Effective mass along ∇x from the ground state's density, in a hexagonal lattice with space group P6₃/mmc

In the infinite continuum, H = −∇² + (∇²√ρ)/√ρ has ground state √ρ, where

ρ = 1 + 0.08 C₁ − 0.25 C₂
C₁ = cos x + cos y + cos(x − y)
C₂ = [sin x − sin y − sin(x − y)] sin z

The coordinates are the phases of the reciprocal basis vectors, in which ∇² = ∂x² + ∂x∂y + ∂y² + 1.5∂z². For small k along ∇x the lowest band is φ|k|². Bound φ = m/m*, which is also a mean-field condensate's superfluid fraction at this density.

Bounds are rounded outwards (lower ones down, upper ones up). Percentages come from the printed numbers.

For periodic u, the state √ρ exp(iκ(x + u)) has energy κ²J, where J = ⟨ρ|∇(x + u)|²⟩ is a mean over the cell. The best u is exact to order κ², so φ = min J. Subdividing the cell proves 0.23 ≤ ρ ≤ 1.53, so φ ≥ 0.23. By Cauchy–Schwarz, any conserved current also gives a lower bound. A uniform one gives φ ≥ 1/⟨1/ρ⟩ ≥ 0.91. At fixed x, ρ averages to 1 + 0.08 cos x, so the best u(x) gives the harmonic mean of that, φ ≤ 0.997.

Any u has a residual r = ∇·ρ∇(x + u), and correcting it would lower J by exactly ⟨r (−∇·ρ∇)⁻¹ r⟩. Replacing ρ there by its extremes puts the minimum between J − R/0.23 and J − R/1.53, where R = ⟨r (−∇²)⁻¹ r⟩. These 17 waves are needed, with −∇²f = tf:

wave | t | mean square
f₁ = sin x | 1 | 1/2
f₂ = sin y + sin(x − y) | 1 | 1
f₃ = cos x sin z | 2.5 | 1/4
f₄ = cos y sin z + cos(x − y) sin z | 2.5 | 1/2
f₅ = sin z | 1.5 | 1/2
f₆ = sin(2x − y) + sin(x + y) | 3 | 1
f₇ = sin 2x | 4 | 1/2
f₈ = sin 2y + sin(2x − 2y) | 4 | 1
f₉ = cos(2x − y) sin z + cos(x + y) sin z | 4.5 | 1/2
f₁₀ = cos(x − 2y) sin z | 4.5 | 1/4
f₁₁ = cos 2x sin z | 5.5 | 1/4
f₁₂ = cos 2y sin z + cos(2x − 2y) sin z | 5.5 | 1/2
f₁₃ = sin x cos 2z | 7 | 1/4
f₁₄ = sin y cos 2z + sin(x − y) cos 2z | 7 | 1/2
f₁₅ = sin(2x − y) cos 2z + sin(x + y) cos 2z | 9 | 1/2
f₁₆ = sin 2x cos 2z | 10 | 1/4
f₁₇ = sin 2y cos 2z + sin(2x − 2y) cos 2z | 10 | 1/2

∇x·∇C₁ = −f₁ − 0.5 f₂ and ∇x·∇C₂ = f₃ − 0.5 f₄. So u = 0 has r = −0.08 f₁ − 0.04 f₂ − 0.25 f₃ + 0.125 f₄ and R = 0.08²×(1/2)/1 + 0.04²×1/1 + 0.25²×(1/4)/2.5 + 0.125²×(1/2)/2.5 ≈ 0.01418, giving 0.938 ≤ φ ≤ 0.991. Next vary u in f₁, f₂, f₃ and f₄.

−∇·(C₁∇f₁) = (1/4) f₂ + (3/4) f₆ + f₇
−∇·(C₂∇f₁) = −(1/4) f₄ + (3/4) f₉ − f₁₁
−∇·(C₁∇f₂) = (1/2) f₁ − (1/4) f₂ + (3/4) f₆ + f₈
−∇·(C₂∇f₂) = (1/2) f₃ + (1/4) f₄ − (3/4) f₉ − (3/2) f₁₀ + f₁₂
−∇·(C₁∇f₃) = f₄ + (3/4) f₅ + (3/2) f₉ + (7/4) f₁₁
−∇·(C₂∇f₃) = (1/8) f₂ − (3/8) f₆ + (1/2) f₇ − (7/8) f₁₄ + (9/8) f₁₅ − (5/4) f₁₆
−∇·(C₁∇f₄) = 2 f₃ + f₄ + (3/2) f₅ + (3/2) f₉ + 3 f₁₀ + (7/4) f₁₂
−∇·(C₂∇f₄) = −(1/4) f₁ + (1/8) f₂ + (3/8) f₆ − (1/2) f₈ + (7/4) f₁₃ − (7/8) f₁₄ − (9/8) f₁₅ + (5/4) f₁₇

With coefficients c₁, c₂, c₃ and c₄, J = 1 + 0.08 c₁ + 0.08 c₂ + 0.125 c₃ − 0.125 c₄ + 0.5 c₁² + 0.04 c₁c₂ + 0.0625 c₁c₄ + 0.98 c₂² − 0.0625 c₂c₃ − 0.0625 c₂c₄ + 0.625 c₃² + 0.08 c₃c₄ + 1.29 c₄². Near its minimum, u = −0.08 f₁ − 0.04 f₂ − 0.11 f₃ + 0.05 f₄ has J ≈ 0.98524 and
r = −0.001525 f₁ − 0.001075 f₂ + 0.012 f₃ + 0.0073 f₄ + 0.0006 f₅ + 0.0222 f₆ − 0.00735 f₇ − 0.00305 f₈ − 0.0003 f₉ + 0.003 f₁₀ + 0.0354 f₁₁ − 0.017 f₁₂ + 0.021875 f₁₃ + 0.013125 f₁₄ − 0.045 f₁₅ + 0.034375 f₁₆ + 0.015625 f₁₇.
Then R ≈ 0.000468 (its largest parts being 35% from f₆, 24% from f₁₅ and 12% from f₁₁), so 0.9832 ≤ φ ≤ 0.9850. The best u has the symmetry of ∇x·∇ρ, and all such waves up to a cutoff give:

symmetrized waves in u | J ≤ | φ ≥ | φ ≤ | width/(1 − φ) | time
5 with t ≤ 2.5 | 0.9853 | 0.9833 | 0.9850 | 11% | 1 ms
12 with t ≤ 5.5 | 0.98492 | 0.98393 | 0.98478 | 5.5% | 4 ms
27 with t ≤ 10.5 | 0.984654 | 0.984576 | 0.984643 | 0.44% | 21 ms
65 with t ≤ 20.5 | 0.9846297 | 0.9846222 | 0.9846286 | 0.042% | 12 ms
144 with t ≤ 37.5 | 0.98462740 | 0.98462671 | 0.98462730 | 0.0038% | 16 ms
320 with t ≤ 65.5 | 0.98462717 | 0.98462713 | 0.98462716 | 0.00020% | 44 ms

So 1.01561285 ≤ m*/m ≤ 1.01561289. Second order in ρ − 1 gives 1 − 0.01418, which is provably too high, by about 7.8% of 1 − φ. Along ∇z, φ lies in [0.9680, 0.9681], so that direction is heavier.

Changing the modulation gives:

ρ | second order | certified φ
1 + 0.04 C₁ − 0.125 C₂ | 0.9965 | [0.9963, 0.9964]
1 − 0.04 C₁ + 0.125 C₂ | 0.9965 | [0.9965, 0.9966]
1 − 0.25 C₂ | 0.9906 | [0.9903, 0.9904]
1 + 0.08 C₁ | 0.9952 | [0.9952, 0.9953]